Confining the equilibrium size of ¹A₁g in two electrons on six charges 3/4 (regular octahedron)

Two electrons move in the continuum around fixed point charges: X(1) and X(2) are the poles of a regular octahedron with every edge R, and X(3), X(4), X(5) and X(6) go round its equator. In atomic units Ĥ = h₁ + h₂ + 1/r₁₂ + C/R, with h = −∇²/2 − (3/4)/r_X(1) − (3/4)/r_X(2) − (3/4)/r_X(3) − (3/4)/r_X(4) − (3/4)/r_X(5) − (3/4)/r_X(6). Here C/R is the centres' exact repulsion, so C is 12·(9/16)/1 + 3·(9/16)/1.414 ≈ 7.943. The point group is Oh, with X(1) at (0, 0.71, 0)R and the others placed by symmetry. E(R) is the lowest level in ¹A₁g (totally symmetric). Where is its minimum, with the shape held fixed?

Bounds are rounded outwards (lower ones down, upper ones up), C is rounded down in the bound for small R, and each chord's constant term comes from its rounded slope. Gaps and the percentage come from the printed numbers, and the gaps are rounded up.

At each size, h is replaced by certified lower bounds on its levels, and 1/r₁₂ by the smaller (Q r₁₂ Q)⁻¹ on a set Q of orbital pairs. That is Bazley's lower bound on E, and it also gives a ρ below the next level. A normalized ψ of K correlated Gaussians gives the upper bound λ, with residual r = (Ĥ − λ)ψ. For a shift c that makes Ĥ + c positive, (Ĥ − E)(Ĥ − ρ)/(Ĥ + c) ≥ 0. This weighted form of Temple's inequality puts E within the gap μ(ρ + c)/(ρ − λ) of λ, for a certified μ ≥ ⟨r|(Ĥ + c)⁻¹|r⟩, rounded up far enough to cover the rounding of λ. An uncertified scan with a small basis locates the well and guides the choice of sizes. At R = 4.2, where ρ = −0.140 and c = 1.839:

K | λ | weighted gap
8 | −0.4233 | 0.00191·1.699/0.2833 ≤ 0.0115
16 | −0.42394 | 0.000303·1.699/0.28394 ≤ 0.00182
32 | −0.424048 | 2.29×10⁻⁵·1.699/0.284048 ≤ 0.000137
64 | −0.4240567 | 2.04×10⁻⁶·1.699/0.2840567 ≤ 0.0000123

The well's lowest upper bound is U = −0.4240567, at R = 4.2. Other sizes, each with its own c, can do with fewer Gaussians where they lie well above that:

R | Bazley | ρ | K | λ | weighted gap | best lower bound L | seconds
2 | −0.2285 | 0.802 | 8 | −0.20709 | 0.00139·2.931/1.00909 ≤ 0.00404 | −0.21113 | 8.8
3.6 | −0.4253 | −0.055 | 32 | −0.418841 | 2.24×10⁻⁵·1.649/0.363841 ≤ 0.000102 | −0.418943 | 45
4.06 | −0.4284 | −0.123 | 64 | −0.4238209 | 2.12×10⁻⁶·1.671/0.3008209 ≤ 0.0000118 | −0.4238327 | 160
4.16 | −0.4284 | −0.133 | 64 | −0.4240342 | 2.36×10⁻⁶·1.688/0.2910342 ≤ 0.0000137 | −0.4240479 | 160
4.2 | −0.4282 | −0.140 | 64 | −0.4240567 | 2.04×10⁻⁶·1.699/0.2840567 ≤ 0.0000123 | −0.4240690 | 140
4.25 | −0.4280 | −0.150 | 64 | −0.4240388 | 2.18×10⁻⁶·1.692/0.2740388 ≤ 0.0000135 | −0.4240523 | 140
4.33 | −0.4278 | −0.154 | 64 | −0.4239132 | 2.50×10⁻⁶·1.722/0.2699132 ≤ 0.0000160 | −0.4239292 | 160
4.65 | −0.4256 | −0.186 | 64 | −0.4224720 | 2.16×10⁻⁶·1.756/0.2364720 ≤ 0.0000161 | −0.4224881 | 140
5.8 | −0.4137 | −0.231 | 32 | −0.412214 | 4.13×10⁻⁵·1.99/0.181214 ≤ 0.000454 | −0.412668 | 36
7.4 | −0.4031 | −0.322 | 8 | −0.4007 | 0.00249·2.425/0.0787 ≤ 0.0768 | −0.4031 | 8.7
8 | −0.4025 | −0.344 | 64 | −0.401402 | 3.96×10⁻⁶·2.504/0.057402 ≤ 0.000173 | −0.401575 | 100
8.5 | −0.4037 | −0.358 | 8 | −0.4010 | 0.00268·2.548/0.0430 ≤ 0.1589 | −0.4037 | 8.9
10.8 | −0.4221 | −0.399 | 64 | −0.421007 | 1.36×10⁻⁶·2.686/0.022007 ≤ 0.000166 | −0.421173 | 93

Scaling lengths by R turns R²Ĥ into a kinetic energy plus R times a fixed potential, so R²E is concave and lies above its chords. Between sizes a and b, R²(E − U) is therefore at least its own chord less |U|(R − a)(b − R). Give each size with L > U the reach w = R√((L − U)/|U|), rounded down. By Cauchy–Schwarz, E stays above U between two sizes whose reaches add up to more than the step between them:

R | L − U | w | w + next w, against the step
2 | 0.2129267 | 1.41 | 1.805 > 1.6
3.6 | 0.0051137 | 0.395 | 0.4883 > 0.46
4.06 | 0.0002240 | 0.0933 | 0.1122 > 0.1
4.16 | 0.0000088 | 0.0189 | —
4.2 | −0.0000123 | no reach | —
4.25 | 0.0000044 | 0.0136 | 0.0886 > 0.08
4.33 | 0.0001275 | 0.075 | 0.357 > 0.32
4.65 | 0.0015686 | 0.282 | 1.232 > 1.15
5.8 | 0.0113887 | 0.95 | 2.59 > 1.6
7.4 | 0.0209567 | 1.64 | 3.48 > 0.6
8 | 0.0224817 | 1.84 | 3.7 > 0.5
8.5 | 0.0203567 | 1.86 | 2.75 > 2.3
10.8 | 0.0028837 | 0.89 | —

For small R, uniting the centres and dropping the electrons' repulsion (1s², charge 9/2) gives E ≥ −20.25 + 7.9432/R, which is at least 6.22 up to R = 0.3. Its reach there is 1.18, and 2.59 > 1.7 joins it to R = 2. Over R ≤ 10.8, then, E is lowest between R = 4.16 and 4.25 (±1.1%), which proves a local minimum. The chords there, rounded down to R²E ≥ 7.4476743 − 3.5543456R and 7.5442936 − 3.5773502R, keep E above −0.424072 and −0.424077, so that minimum is in [−0.424077, −0.4240567]. E is at least −0.401575 at R = 8 and down to −0.421007 or less at 10.8, so a barrier separates the well from the latter size. Scaling a trial function of kinetic energy T from its own size a gives E(R) ≤ T(a/R)² + (λ − T)(a/R). That is weakest between R = 5.8 and 7.4, where T = 0.3580 and 0.3783, and keeps E below −0.398 all the way. So the barrier is between 0.0224817 and 0.026077 high. The minimum is at least 0.138423 above separated centres with one 1s electron on a charge 3/4 and one 1s electron on another charge 3/4 (−9/32 − 9/32 = −0.5625). Bazley's bounds alone first exceed U at R = 2 and 5.8, going outwards.